When does the well r e^(−r) + e^(−3r) first bind in the s wave? Pointwise and averaged bounds

Take H = −∇² − g v(r) (ħ = 1, mass ½) in the continuum in three dimensions, with v(r) = r e^(−r) + e^(−3r). Bound states with ℓ = 0 appear at g = g₁, g₂, …. Write the radial function at zero energy as f/r, and bound g₁ by iterating from f₀ = 1. Compare the start 1 − e^(−3r), and the case of v multiplied by e^(−r).

Bounds are rounded outwards (lower ones down, upper ones up), and Temple's parameter ρ is rounded down. Errors and gaps come from the printed numbers.

Let h = Gf be the bounded solution of −h″ = v f with h(0) = 0. G has a positive kernel and eigenvalues 1/gⱼ, so g₁ lies between the extremes of f/Gf for any positive f (Collatz–Wielandt). Put fₙ₊₁ = Gfₙ.

v f₀ = r e^(−r) + e^(−3r)
f₁ = 19/9 − (2 + r)e^(−r) − e^(−3r)/9
f₀/f₁ has its minimum 1/(19/9) = 9/19 ≈ 0.47368 at r = ∞, and diverges at r = 0.
v f₁ = 19r e^(−r)/9 − (2r + r²)e^(−2r) + 19e^(−3r)/9 − (2 + 10r/9)e^(−4r) − e^(−6r)/9
f₂ = 1477/432 − (38/9 + 19r/9)e^(−r) + (7/8 + r + r²/4)e^(−2r) − 19e^(−3r)/81 + (23/144 + 5r/72)e^(−4r) + e^(−6r)/324
f₁/f₂ has its minimum (19/9)/(1477/432) = 912/1477 ≈ 0.61747 at r = ∞, and has its maximum, from the slopes, (4/3)/(319/216) = 288/319 ≈ 0.90282 at r = 0. Then f₃ and f₄ are found in the same way, but not written out.

G is symmetric, so aᵢ₊ⱼ = ∫₀^∞ v fᵢ fⱼ dr depends only on i + j, and each aₖ/aₖ₊₁ is a Rayleigh quotient above g₁.
a₀ = 1 + 1/3 = 4/3 ≈ 1.333333
a₁ = 19/9 − 1/2 − 1/4 + 19/27 − 1/2 − 5/72 − 1/54 = 319/216 ≈ 1.476852, a₀/a₁ = 288/319 ≈ 0.9028213
a₂ = 38846747/17860500 ≈ 2.175009, a₁/a₂ = 1819125/2679086 ≈ 0.6790096
a₃ ≈ 3.2854625, a₂/a₃ ≈ 0.6620100
a₄ ≈ 4.9803692, a₃/a₄ ≈ 0.6596825

Temple's inequality needs a number ρ ≤ g₂. Here Tr G = ∫ r v dr = 19/9 ≈ 2.1111, so g₁ ≤ a₁/a₂ ≤ 0.6791 gives g₂ ≥ 1/(19/9 − 1/0.6791) ≥ 1.56. With ρ = 1.56, g₁ ≥ (ρaₖ₊₁ − aₖ)/(ρaₖ₊₂ − aₖ₊₁) if the numerator is positive, and k = 0 gives about 0.970556/1.91616. The row for fₙ gives the extremes of fₙ₋₁/fₙ, and then Temple's lower and Rayleigh's upper bound from the unrounded moments up to a₂ₙ, each pair with its relative gap.

iterate | least ratio | greatest | gap/g₁ | Temple | Rayleigh | gap/g₁
f₁ | 0.473 | none | open | 0.506 | 0.680 | 26%
f₂ | 0.617 | 0.903 | 43% | 0.6579 | 0.65969 | 0.27%
f₃ | 0.6511 | 0.680 | 4.4% | 0.659216 | 0.659260 | 0.0067%
f₄ | 0.6577 | 0.6621 | 0.67% | 0.65924724 | 0.65924844 | 0.00018%

A validated node count gives 0.659248110 < g₁ < 0.659248111, and g₂ ≈ 3.950. Measured from the middle of that interval, the last step divided the least ratio's error by 5.3 and Rayleigh's by 36. Knowing g₂ ≥ 3.95 would raise Temple's bound at f₂ to 0.659215, and cut its error from 0.20% to 0.0050%.

Starting instead from f₀ = 1 − e^(−3r):
v f₀ = r e^(−r) + e^(−3r) − r e^(−4r) − e^(−6r)
f₁ = 197/96 − (2 + r)e^(−r) − e^(−3r)/9 + (1/32 + r/16)e^(−4r) + e^(−6r)/36
f₀/f₁ has its minimum 1/(197/96) = 96/197 ≈ 0.48731 at r = ∞, and has its maximum, from the slopes, 3/(53/48) = 144/53 ≈ 2.7170 at r = 0. Then f₂ is found in the same way, but not written out.
a₀ = 1 + 1/3 − 1/8 − 1/3 + 1/49 + 1/9 = 3551/3528 ≈ 1.006519
a₁ ≈ 1.3491828, a₀/a₁ ≈ 0.7460214
a₂ ≈ 2.0103397, a₁/a₂ ≈ 0.6711218
So a₁/a₂ gives g₁ ≤ 0.672, an error of 1.9% instead of 3.1%, and f₁/f₂ lies between 0.622 and 0.784, a gap of 25% instead of 43%.

For v multiplied by e^(−r), from f₀ = 1:
v f₀ = r e^(−2r) + e^(−4r)
f₁ = 5/16 − (1/4 + r/4)e^(−2r) − e^(−4r)/16
f₀/f₁ has its minimum 1/(5/16) = 16/5 = 3.2 at r = ∞, and diverges at r = 0.
v f₁ = 5r e^(−2r)/16 + (5/16 − r/4 − r²/4)e^(−4r) − (1/4 + 5r/16)e^(−6r) − e^(−8r)/16
f₂ = 2023/27648 − (5/64 + 5r/64)e^(−2r) − (3/512 − r/32 − r²/64)e^(−4r) + (17/1728 + 5r/576)e^(−6r) + e^(−8r)/1024
f₁/f₂ has its minimum (5/16)/(2023/27648) = 8640/2023 ≈ 4.2709 at r = ∞, and has its maximum, from the slopes, (1/2)/(43/576) = 288/43 ≈ 6.6977 at r = 0.
a₀ = 1/4 + 1/4 = 1/2 = 0.5
a₁ = 5/64 + 5/64 − 1/64 − 1/128 − 1/24 − 5/576 − 1/128 = 43/576 ≈ 0.07465278, a₀/a₁ = 288/43 ≈ 6.697674
a₂ = 85349/5529600 ≈ 0.01543493, a₁/a₂ = 412800/85349 ≈ 4.836612
a₃ ≈ 0.003307272, a₂/a₃ ≈ 4.666968
a₄ ≈ 0.0007127514, a₃/a₄ ≈ 4.640148
Tr G = 5/16 = 0.3125 and g₁ ≤ a₁/a₂ ≤ 4.837 allow ρ = 9.45. Temple's quotient at f₂ is about 0.0158188/0.00342823, so the moments give 4.614 ≤ g₁ ≤ 4.6402, while f₁/f₂ lies between 4.27 and 6.70. These gaps are 0.57% and 52% of the node count's g₁ ≈ 4.634.